A two-dimensional exciton on an ionized donor in a cavity of radius 0.4: a lower bound from the local energy, built term by term

Particles 1 and 2 move in the xy plane with masses 1 and 5 and charges −1 and 1, around a fixed particle 3 of charge 1. The distances of 1 and 2 from 3 are a and b, and from each other u. Throughout, ∇² stands for Σ∇ᵢ²/mᵢ and ∇f·∇g for Σ∇ᵢf·∇ᵢg/mᵢ, summed over the moving particles. A hard wall confines them to a ≤ 0.4 and b ≤ 0.4. E is the ground-state energy. In units with ħ = 1, in which the Coulomb energy of unit charges at unit distance is 1,
  H = −∇²/2 + V, with V = −1/a + 1/b − 1/u.
A large variational calculation gives E ≈ 12.846 (computed). The task is to prove a lower bound without a basis set.

The configurations are |a − b| ≤ u ≤ a + b, with a ≤ 0.4 and b ≤ 0.4. The cosines of the triangle's angles at 1, 2 and 3 are c₁ = (a² + u² − b²)/(2au), c₂ = (b² + u² − a²)/(2bu) and c = (a² + b² − u²)/(2ab). The lowest state is unique and has no nodes, so it is a function of a, b and u. With Δ = ∇²,
  |∇a|² = 1, |∇b|² = 1/5, |∇u|² = 6/5, ∇a·∇b = 0, ∇a·∇u = c₁, ∇b·∇u = c₂/5, Δa = 1/a, Δb = 1/(5b), Δu = 6/(5u).

The local energy of φ = exp(−S) is
  W = Hφ/φ = V + ΔS/2 − |∇S|²/2.
For any state ψ of this form, integration by parts gives ⟨ψ|H − W|ψ⟩ = ∫|∇ψ − ψ∇φ/φ|²/2 ≥ 0, so E ≥ inf W (Barta's inequality). Here S must be finite inside the region. It may have cusps, but no kink across a surface, which would add a delta function to W. W is concave in the coefficients of S, so optimizing them is a convex problem with one constraint for each configuration, and only a few constraints are active. Adding a multiple of f to S changes W at the rate Δf/2 − ∇S·∇f. It can raise the best bound by at most its coefficient times the sum of these rates, weighted by the active constraints' Lagrange multipliers. Limits are for ε → 0⁺. Where W diverges, the constraint is that its leading coefficient is not negative, and the rates are those of that coefficient. The rates use the printed coefficients. Multipliers and optimized values are only computed. The multipliers add up to 1, apart from those where W diverges, and negligible ones are left out. “Proved” means that W ≥ the bound, with its denominators cleared, was verified rigorously for all configurations by Bernstein subdivision. Proved bounds are rounded down, and the gaps and their percentages come from the bounds and E as printed.

Start with S = αa + βb + γu + δ ln(0.16 − a²) + η ln(0.16 − b²), for which
  W = (α − 2)/(2a) + (β + 10)/(10b) + (3γ − 5)/(5u) − 3γ²/5 − 2δ/(0.16 − a²) − 2δa²/(0.16 − a²)² − 2η/(5(0.16 − b²)) − 2ηb²/(5(0.16 − b²)²) − (α − 2δa/(0.16 − a²))²/2 − (β − 2ηb/(0.16 − b²))²/10 − γc₁(α − 2δa/(0.16 − a²)) − γc₂(β − 2ηb/(0.16 − b²))/5.
With η = −1, δ = −0.7, γ = 1.67, β = −3 and α = 2, E ≥ 4.6 is proved, which leaves a gap of 8.2 to the computed E.
At the optimum, the active constraints are:
  (1) a = 0.231, b = 0.204, u = 0.435 (in line on opposite sides of 3): multiplier 1
  (2) a = 0.3 − ε, b = 0.4 − ε, u = 0.1 (particle 2 at the wall, in line on the same side of 3): ε²W → −η²/10 − η/10, multiplier 29
  (3) a = 0.1, b = 0.1, u = ε (particles 1 and 2 together): εW → 3γ/5 − 1, multiplier 9.3
  (4) a = ε, b = 0.1 + ε, u = 0.1 (particle 1 at 3, in line on the same side of 3): εW → α/2 − 1, multiplier 8.7
Constraint (1) lies on a = b + ℓ, u = 2b + ℓ for some ℓ, where
  W = (β + 10)/(10b) − 50δ/((2 + 5b + 5ℓ)(2 − 5b − 5ℓ)) − 1250δ(b + ℓ)²/((2 + 5b + 5ℓ)²(2 − 5b − 5ℓ)²) + (3γ − 5)/(5(2b + ℓ)) − 10η/(4 − 25b²) − 250ηb²/(4 − 25b²)² + (α − 2)/(2(b + ℓ)) − (α + γ − 50δ(b + ℓ)/((2 + 5b + 5ℓ)(2 − 5b − 5ℓ)))²/2 − (β + γ − 50ηb/(4 − 25b²))²/10.

Each new term comes from a scan of simple ones, with constants sized from the variational wave function. Every candidate in turn is added, with all the coefficients roughly optimized, and one is picked by how much of the gap it closes, with a penalty for a long Δf. The other candidates shown are sampled afterwards, favouring those that gain, but leaving out any that beat it or nearly tie. Pairs of the candidates shown are tried too, though some may be skipped. A pair is kept only if it looks clearly better than those tried that include the term picked and have no tiny coefficient. The search also tries dropping a term that it added earlier, or changing any constant in it. These tries are reported only when they are adopted.

Round 1. About 210 candidates are tried for a term ζf, including these:
  f = ln(0.1 + a² + u²), Δf = 8(11 + 10a² + 50b²)/(1 + 10a² + 10u²)².
  f = ln(0.5 + a), Δf = 2/(a(1 + 2a)²).
  f = ln(0.1 + a²), Δf = 40/(1 + 10a²)².
  f = ab/(a + b + u), Δf = (a⁴ − 2a³b + a³u − 10ab³ + 5b⁴ + 5b³u)/(5abu(a + b + u)²).
With all the coefficients optimized again:
  f | rates at (1), (2), (3), (4) | weighted sum | best ζ | bound
  ln(0.1 + a² + u²) | −22, 0, 0, 0 | −22 | −0.33 | 8.2
  ln(0.5 + a) | −7.1, 0, 0, 1 | 1.6 | 1.4 | 7.1
  ln(0.1 + a²) | −12, 0, 0, 0 | −12 | −0.23 | 7.0
  ab/(a + b + u) | −0.73, 0, −0.15, 0.25 | 0.05 | no gain (meaning under about 1% of what is left to gain)
Keep ln(0.1 + a² + u²), so that S = αa + βb + γu + δ ln(0.16 − a²) + η ln(0.16 − b²) + ζ ln(0.1 + a² + u²).
With ζ = −0.33, η = −1, δ = −0.9, γ = 2, β = −0.4 and α = 2.1, E ≥ 8.1 is proved, which leaves a gap of 4.7.
At the optimum, the active constraints are:
  (1) a = 0.209, b = 0.156, u = 0.053 (in line on the same side of 3): multiplier 0.4
  (2) a = 0.032, b = 0.147, u = 0.179 (in line on opposite sides of 3): multiplier 0.23
  (3) a = 0.293, b = 0.285, u = 0.578 (in line on opposite sides of 3): multiplier 0.22
  (4) a = 0.08, b = 0.16, u = 0.14 (61° apart as seen from 3): multiplier 0.15
  (5) a = 0.3 − ε, b = 0.4 − ε, u = 0.1 (particle 2 at the wall, in line on the same side of 3): ε²W → −η²/10 − η/10, multiplier 19

Round 2. About 210 candidates are tried for a term κf, including these:
  f = a/(0.5 + b + u), Δf = 1/(a(0.5 + b + u)) − a/(5b(0.5 + b + u)²) − 6a/(5u(0.5 + b + u)²) − 2c₁/(0.5 + b + u)² + 2a(7 + 2c₂)/(5(0.5 + b + u)³).
  f = (a² − b²)/(0.5 + u), Δf = 16/(5(0.5 + u)) − 6(a² − b²)/(5u(0.5 + u)²) − 4ac₁/(0.5 + u)² + 4bc₂/(5(0.5 + u)²) + 12(a² − b²)/(5(0.5 + u)³).
  f = (b − u)/(0.05 + a), Δf = 1/(5b(0.05 + a)) − 6/(5u(0.05 + a)) − (b − u)/(a(0.05 + a)²) + 2c₁/(0.05 + a)² + 2(b − u)/(0.05 + a)³.
  f = (u − a)³/(0.05 + b)², Δf = −3(u − a)²/(a(0.05 + b)²) + 18(u − a)²/(5u(0.05 + b)²) + 6(11 − 10c₁)(u − a)/(5(0.05 + b)²) − 2(u − a)³/(5b(0.05 + b)³) − 12c₂(u − a)²/(5(0.05 + b)³) + 6(u − a)³/(5(0.05 + b)⁴).
  f = (a − b)/(0.1 + u), Δf = 1/(a(0.1 + u)) − 1/(5b(0.1 + u)) − 6(a − b)/(5u(0.1 + u)²) + 2(c₂ − 5c₁)/(5(0.1 + u)²) + 12(a − b)/(5(0.1 + u)³).
  f = a/(0.1 + b + u), Δf = 1/(a(0.1 + b + u)) − a/(5b(0.1 + b + u)²) − 6a/(5u(0.1 + b + u)²) − 2c₁/(0.1 + b + u)² + 2a(7 + 2c₂)/(5(0.1 + b + u)³).
With all the coefficients optimized again:
  f | rates at (1), (2), (3), (4), (5) | weighted sum | best κ | bound
  a/(0.5 + b + u) | −9.1, 13, −4.6, 4.5, 0 | −0.99 | −0.094 | 8.3
  (a² − b²)/(0.5 + u) | −3.5, 2.2, −3.5, 2.3, 0 | −1.3 | −1.5 | 9.2
  (b − u)/(0.05 + a) | 8.9, 160, 7.8, −12, 0 | 40 | 0.0059 | 8.4
  (u − a)³/(0.05 + b)² | 16, −21, −3.4, 8.2, 0 | 2.1 | no gain
  (a − b)/(0.1 + u) | −74, 26, −12, 14, 0 | −24 | −0.016 | 8.5
  a/(0.1 + b + u) | −28, 24, −5.4, 9.9, 0 | −5.4 | −0.010 | 8.3
Keep (a² − b²)/(0.5 + u), so that S = αa + βb + γu + δ ln(0.16 − a²) + η ln(0.16 − b²) + ζ ln(0.1 + a² + u²) + κ(a² − b²)/(0.5 + u).
With κ = −1.5, ζ = −0.17, η = −1, δ = −1, γ = 1.7, β = −2 and α = 2.17, E ≥ 8.9 is proved, which leaves a gap of 3.9.
At the optimum, the active constraints are:
  (1) a = 0.07, b = 0.18, u = 0.25 (in line on opposite sides of 3): multiplier 0.52
  (2) a = 0.313, b = 0.261, u = 0.574 (in line on opposite sides of 3): multiplier 0.18
  (3) a = 0.1, b = 0.16, u = 0.12 (49° apart as seen from 3): multiplier 0.17
  (4) a = 0.14, b = 0.117, u = 0.023 (in line on the same side of 3): multiplier 0.13
  (5) a = 0.3 − ε, b = 0.4 − ε, u = 0.1 (particle 2 at the wall, in line on the same side of 3): ε²W → −η²/10 − η/10, multiplier 22

Round 3. About 210 candidates are tried for a term νf, including these:
  f = (u − a)/(0.05 + b), Δf = −1/(a(0.05 + b)) + 6/(5u(0.05 + b)) − (u − a)/(5b(0.05 + b)²) − 2c₂/(5(0.05 + b)²) + 2(u − a)/(5(0.05 + b)³).
  f = bu/(a + b + u), Δf = −(a⁴ − 2a²b² + 2a²bu − 2a²u² − 6ab³ − au³ − 5b⁴ + 10b³u)/(5abu(a + b + u)²).
  f = (u − a)/(1 + a + u), Δf = −1/(a(1 + a + u)) + 6/(5u(1 + a + u)) − (u − a)/(a(1 + a + u)²) − 6(u − a)/(5u(1 + a + u)²) − 2/(5(1 + a + u)²) + 2(11 + 10c₁)(u − a)/(5(1 + a + u)³).
  f = abu, Δf = 6ab/(5u) + au/(5b) + bu/a + 2ac₂/5 + 2bc₁.
  f = (b − u)/(0.2 + a), Δf = 1/(5b(0.2 + a)) − 6/(5u(0.2 + a)) − (b − u)/(a(0.2 + a)²) + 2c₁/(0.2 + a)² + 2(b − u)/(0.2 + a)³.
  f = b/(0.1 + a + u), Δf = 1/(5b(0.1 + a + u)) − b/(a(0.1 + a + u)²) − 6b/(5u(0.1 + a + u)²) − 2c₂/(5(0.1 + a + u)²) + 2b(11 + 10c₁)/(5(0.1 + a + u)³).
With all the coefficients optimized again:
  f | rates at (1), (2), (3), (4), (5) | weighted sum | best ν | bound
  (u − a)/(0.05 + b) | −24, −3.7, 1.9, 140, 0 | 5.4 | 0.013 | 9.3
  bu/(a + b + u) | −0.94, −0.49, 0.28, 5.0, 0 | 0.12 | no gain
  (u − a)/(1 + a + u) | −3.9, 0.93, 0.68, 20, 0 | 0.86 | 1.8 | 10.2
  abu | 0.32, −2.5, 0.11, 0.44, 0 | −0.21 | −0.57 | 9.3
  (b − u)/(0.2 + a) | 21, 12, −11, −47, 0 | 5.1 | 0.019 | 9.3
  b/(0.1 + a + u) | 7.6, 6.5, 0.41, 0.19, 0 | 5.2 | 0.033 | 9.3
Keep (u − a)/(1 + a + u), so that S = αa + βb + γu + δ ln(0.16 − a²) + η ln(0.16 − b²) + ζ ln(0.1 + a² + u²) + κ(a² − b²)/(0.5 + u) + ν(u − a)/(1 + a + u).
With ν = 2, κ = −2, ζ = −0.03, η = −0.99, δ = −1, γ = −0.17, β = −1.6 and α = 4, E ≥ 10.1 is proved, which leaves a gap of 2.7.
At the optimum, the active constraints are:
  (1) a = 0.128, b = 0.191, u = 0.229 (90° apart as seen from 3): multiplier 0.6899991
  (2) a = 0.202, b = 0.145, u = 0.057 (in line on the same side of 3): multiplier 0.18
  (3) a = 0.17, b = 0.2, u = 0.37 (in line on opposite sides of 3): multiplier 0.13
  (4) a = 0.3798, b = 0.3998, u = 0.1 (14° apart as seen from 3): multiplier 0.0000009
  (5) a = 0.4 − ε, b = 0.1 − ε, u = 0.3 (particle 1 at the wall, in line on the same side of 3): ε²W → −δ²/2 − δ/2, multiplier 13
  (6) a = ε, b = 0.1 + ε, u = 0.1 (particle 1 at 3, in line on the same side of 3): εW → α/2 − 60ν/121 − 1, multiplier 2.1
  (7) a = 0.4 − ε, b = 0.4 − ε − 0.1ε², u = 0.1ε² (particles 1 and 2 together, both at the wall): ε²W → −δ²/2 − η²/10 + 6γ − δ/2 − η/10 + 270ν/49 − 10, multiplier 0.071

Round 4. The term ln(0.1 + a² + u²) now adds little, as the others alone can reach 10.12.
Drop it, so that S = αa + βb + γu + δ ln(0.16 − a²) + η ln(0.16 − b²) + κ(a² − b²)/(0.5 + u) + ν(u − a)/(1 + a + u).
With ν = 2.3, κ = −2.2, η = −0.99, δ = −1, γ = −0.44, β = −1.8 and α = 4.3, E ≥ 10 is proved, which leaves a gap of 2.8.
At the optimum, the active constraints are:
  (1) a = 0.152, b = 0.188, u = 0.247 (93° apart as seen from 3): multiplier 0.929999
  (2) a = 0.218, b = 0.142, u = 0.076 (in line on the same side of 3): multiplier 0.07
  (3) a = 0.3798, b = 0.3998, u = 0.1 (14° apart as seen from 3): multiplier 0.000001
  (4) a = 0.4 − ε, b = 0.3 − ε, u = 0.1 (particle 1 at the wall, in line on the same side of 3): ε²W → −δ²/2 − δ/2, multiplier 13
  (5) a = ε, b = 0.05 + ε, u = 0.05 + 2ε (particle 1 at 3, in line on opposite sides of 3): εW → α/2 − 220ν/441 − 1, multiplier 2.9
  (6) a = 0.4 − ε, b = 0.4 − ε − 0.1ε², u = 0.1ε² (particles 1 and 2 together, both at the wall): ε²W → −δ²/2 − η²/10 + 6γ − δ/2 − η/10 + 270ν/49 − 10, multiplier 0.24

Round 5. About 210 candidates are tried for a term ζf, including these:
  f = ln(0.1 + b²), Δf = 8/(1 + 10b²)².
  f = (a − b)³/(0.5 + u)², Δf = 3(a − b)²/(a(0.5 + u)²) − 3(a − b)²/(5b(0.5 + u)²) + 36(a − b)/(5(0.5 + u)²) − 12(a − b)³/(5u(0.5 + u)³) + 12(a − b)²(c₂ − 5c₁)/(5(0.5 + u)³) + 36(a − b)³/(5(0.5 + u)⁴).
  f = b²/(0.2 + b), Δf = 4/(5(0.2 + b)) − b/(0.2 + b)² + 2b²/(5(0.2 + b)³).
  f = (a − b)³/(0.2 + u)², Δf = 3(a − b)²/(a(0.2 + u)²) − 3(a − b)²/(5b(0.2 + u)²) + 36(a − b)/(5(0.2 + u)²) − 12(a − b)³/(5u(0.2 + u)³) + 12(a − b)²(c₂ − 5c₁)/(5(0.2 + u)³) + 36(a − b)³/(5(0.2 + u)⁴).
With all the coefficients optimized again:
  f | rates at (1), (2), (3), (4), (5), (6) | weighted sum | best ζ | bound
  ln(0.1 + b²) | 0.45, 3.0, −3000, 0, 0, 0 | 0.63 | 1.7 | 10.92
  (a − b)³/(0.5 + u)² | −0.25, 0.35, 2.9, 0, 0.012, 0 | −0.17 | −0.25 | 10.16
  b²/(0.2 + b) | 0.070, 0.72, −880, 0, 0, 0 | 0.11 | 8.9 | 11.05
  (a − b)³/(0.2 + u)² | −0.72, 0.67, 12, 0, 0.06, 0 | −0.45 | −0.072 | 10.15
Keep b²/(0.2 + b), so that S = αa + βb + γu + δ ln(0.16 − a²) + η ln(0.16 − b²) + κ(a² − b²)/(0.5 + u) + ν(u − a)/(1 + a + u) + ζb²/(0.2 + b).
With ζ = 9, ν = 2.1, κ = −2.2, η = −0.99, δ = −1, γ = −0.26, β = −8.85 and α = 4.1, E ≥ 11.03 is proved, which leaves a gap of 1.8.
At the optimum, the active constraints are:
  (1) a = 0.17, b = 0.228, u = 0.398 (in line on opposite sides of 3): multiplier 0.45994
  (2) a = 0.177, b = 0.103, u = 0.074 (in line on the same side of 3): multiplier 0.37
  (3) a = 0.16, b = 0.324, u = 0.164 (in line on the same side of 3): multiplier 0.17
  (4) a = 0.296, b = 0.396, u = 0.1 (in line on the same side of 3): multiplier 0.00006
  (5) a = 0.4 − ε, b = 0.3 − ε, u = 0.1 (particle 1 at the wall, in line on the same side of 3): ε²W → −δ²/2 − δ/2, multiplier 10
  (6) a = ε, b = 0.05 + ε, u = 0.05 + 2ε (particle 1 at 3, in line on opposite sides of 3): εW → α/2 − 220ν/441 − 1, multiplier 4
  (7) a = 0.4 − ε, b = 0.4 − 2ε, u = ε (particles 1 and 2 together, both at the wall): ε²W → −δ²/2 − η²/40 − δ/2 − η/40, multiplier 1
  (8) a = 0.4 − ε, b = 0.4 − ε − 0.02ε², u = 0.02ε² (particles 1 and 2 together, both at the wall): ε²W → −δ²/2 − η²/10 + 30γ − δ/2 − η/10 + 1350ν/49 − 50, multiplier 0.024

Round 6. About 200 candidates are tried for a term τf, including these:
  f = b²u², Δf = 24b²/5 + 4u²/5 + 8buc₂/5.
  f = bu/(0.2 + a + b + u).
  f = 1/(0.1 + a + b), Δf = −1/(a(0.1 + a + b)²) − 1/(5b(0.1 + a + b)²) + 12/(5(0.1 + a + b)³).
  f = a²/(b + u), Δf = 4/(b + u) − a²/(5b(b + u)²) − 6a²/(5u(b + u)²) − 4ac₁/(b + u)² + 2a²(7 + 2c₂)/(5(b + u)³).
  f = u³, Δf = 54u/5.
With all the coefficients optimized again:
  f | best τ | bound
  b²u² | 2.0 | 11.08
  bu/(0.2 + a + b + u) | no gain
  1/(0.1 + a + b) | −0.0047 | 11.15
  a²/(b + u) | −0.10 | 11.35
  u³ | no gain
Keep a²/(b + u), so that S = αa + βb + γu + δ ln(0.16 − a²) + η ln(0.16 − b²) + κ(a² − b²)/(0.5 + u) + ν(u − a)/(1 + a + u) + ζb²/(0.2 + b) + τa²/(b + u).
With τ = −0.1, ζ = 9.5, ν = 2.05, κ = −2, η = −0.99, δ = −1, γ = −0.29, β = −9.3 and α = 4.05, E ≥ 11.31 is proved, which leaves a gap of 1.5.
At the optimum, the active constraints are:
  (1) a = 0.155, b = 0.227, u = 0.308 (106° apart as seen from 3): multiplier 0.64993
  (2) a = 0.193, b = 0.113, u = 0.08 (in line on the same side of 3): multiplier 0.25
  (3) a = 0.156, b = 0.304, u = 0.148 (in line on the same side of 3): multiplier 0.1
  (4) a = 0.298, b = 0.398, u = 0.1 (in line on the same side of 3): multiplier 0.00007
  (5) a = 0.4 − ε, b = 0.1 − ε, u = 0.3 (particle 1 at the wall, in line on the same side of 3): ε²W → −δ²/2 − δ/2, multiplier 12
  (6) a = ε, b = 0.05 + ε, u = 0.05 + 2ε (particle 1 at 3, in line on opposite sides of 3): εW → α/2 − 220ν/441 − 1, multiplier 2
  (7) a = ε, b = 1.9ε, u = 0.9ε (both at 3, in line on the same side of 3): the coefficient of 1/ε in W, multiplier 1.4

Round 7. About 190 candidates are tried for a term ξf, including these:
  f = b²/(2 + a + b + u), Δf = 4/(5(2 + a + b + u)) − b²/(a(2 + a + b + u)²) − 6b²/(5u(2 + a + b + u)²) − b(5 + 4c₂)/(5(2 + a + b + u)²) + 4b²(6 + 5c₁ + c₂)/(5(2 + a + b + u)³).
  f = 1/(1 + a + b), Δf = −1/(a(1 + a + b)²) − 1/(5b(1 + a + b)²) + 12/(5(1 + a + b)³).
  f = ln(0.1 + b + u), Δf = 1/(5b(0.1 + b + u)) + 6/(5u(0.1 + b + u)) − (7 + 2c₂)/(5(0.1 + b + u)²).
  f = 1/(0.1 + a + b).
  f = ln(0.5 + a − b + u), Δf = 1/(a(0.5 + a − b + u)) − 1/(5b(0.5 + a − b + u)) + 6/(5u(0.5 + a − b + u)) − 2(6 + 5c₁ − c₂)/(5(0.5 + a − b + u)²).
  f = b²/(0.5 + a + b + u), Δf = 4/(5(0.5 + a + b + u)) − b²/(a(0.5 + a + b + u)²) − 6b²/(5u(0.5 + a + b + u)²) − b(5 + 4c₂)/(5(0.5 + a + b + u)²) + 4b²(6 + 5c₁ + c₂)/(5(0.5 + a + b + u)³).
With all the coefficients optimized again:
  f | best ξ | bound
  b²/(2 + a + b + u) | 6.7 | 11.46
  1/(1 + a + b) | −0.30 | 11.39
  ln(0.1 + b + u) | 0.052 | 11.57
  1/(0.1 + a + b) | −0.0098 | 11.65
  ln(0.5 + a − b + u) | no gain
  b²/(0.5 + a + b + u) | 0.97 | 11.44
Keep 1/(0.1 + a + b), so that S = αa + βb + γu + δ ln(0.16 − a²) + η ln(0.16 − b²) + κ(a² − b²)/(0.5 + u) + ν(u − a)/(1 + a + u) + ζb²/(0.2 + b) + τa²/(b + u) + ξ/(0.1 + a + b).
With ξ = −0.01, τ = −0.2, ζ = 11, ν = 2, κ = −1.5, η = −0.998, δ = −1, γ = −0.33, β = −10.1 and α = 3.84, E ≥ 11.62 is proved, which leaves a gap of 1.2.

In all, S = 3.84a − 10.1b − 0.33u − ln(0.16 − a²) − 0.998 ln(0.16 − b²) − 1.5(a² − b²)/(0.5 + u) + 2(u − a)/(1 + a + u) + 11b²/(0.2 + b) − 0.2a²/(b + u) − 0.01/(0.1 + a + b)
gives E ≥ 11.62. The gap is 15% of the first one. Optimized, all the terms give 11.65, and leaving out one that was added earlier would give:
  without (a² − b²)/(0.5 + u): 9.9
  without (u − a)/(1 + a + u): 9.0
  without b²/(0.2 + b): 10.3
  without a²/(b + u): 11.15